Casimir inequalities for the spin-3/2 Heisenberg comb

Each cell n ∈ ℤ has spins aₙ and bₙ of length 3/2 (ħ = 1), and

H = Σₙ [aₙ·aₙ₊₁ + aₙ·bₙ].

Bound the ground-state energy per cell, e, in exact rationals by adding angular momenta.

Bounds and percentage ranges are rounded outwards (lower ends down, upper ends up). The gap and percentages come from the printed bounds.

Averaged over n, let x = ⟨aₙ·aₙ₊₁⟩ and y = ⟨aₙ·bₙ⟩, so that e = x + y. A block here is two groups of spins, with one coupling inside each and one between them. The pairs in a group of total length A add up to [A(A + 1) − Σs(s + 1)]/2, and groups of lengths A ≥ B have a scalar product in [−B(A + 1), AB]. A block's lowest level is a linear inequality on the means, and a linear program combines these.

Single bonds give x ≥ −15/4 and y ≥ −15/4, so e ≥ −15/4 − 15/4 = −15/2 = −7.5.

Blocks of three spins:
- a₁·(b₁ + a₂) ≥ −3/2×(3 + 1), so x + y ≥ −6 (the last optimum had −15/2).
Then e = (x + y) ≥ −6. An optimal point is x = −3, y = −3. Such blocks of four, five or six gain nothing in x and y alone.

All two-group blocks of up to six among seven consecutive spins (ordered a₁, b₁, a₂, …), with 10 unknowns, stay at −6.

From above, take products of blocks in which two groups at full length are coupled to their least total spin. The projection theorem gives the moments, and a bond between blocks has their product. Periods of 1, 2, 3 and 4 cells were searched.
- Single spins, repeated every two cells: point a₁, b₂ up and b₁, a₂ down. Then x = −9/4 and y = −9/4, so e ≤ −9/2 = −4.5.
- Pairs: nothing lower was found.
- Up to five spins, repeated every four cells: couple a₂ + b₃ + a₄ (spin 9/2) with a₃ to total spin 3, pointing down, so that, for example, ⟨a₂·a₃⟩ = −11/4, ⟨aᶻ₂⟩ = −11/8 and ⟨aᶻ₃⟩ = 9/8; point a₁, b₂, b₄ up and b₁ down. Then x = (−2×33/16 − 2×11/4)/4 = −77/32 and y = (−9/4 − 2×33/16 − 11/4)/4 = −73/32, so e ≤ −75/16 = −4.6875.

Numerically, locally translation-invariant density matrices on 6 spins certify e ≥ −5.511 (0.8 s for the best cluster tried), and a matrix-product state of bond dimension 32 certifies e ≤ −5.385 (1 s). The gap between the rational bounds −6 and −75/16 is 1.31, about 24% of |e| ≈ 5.385. By the numerical bounds, the rational lower bound's own error is 37 to 47% of that gap.

The matrix-product state has x = −2.378 and y = −3.008 (uncertified).

With coupling J on the y bonds, e = x + Jy. Other blocks then matter too:
- a₂·(a₁ + a₃) ≥ −3/2×(3 + 1), so x ≥ −3.
- a₂·(a₁ + b₂ + a₃) ≥ −3/2×(9/2 + 1), so 2x + y ≥ −33/4.

J | optimal x, y | e ≥
0 to 1/2 | −3, −9/4 | −3 − (9/4)J
1/2 to 4 | −9/4, −15/4 | −9/4 − (15/4)J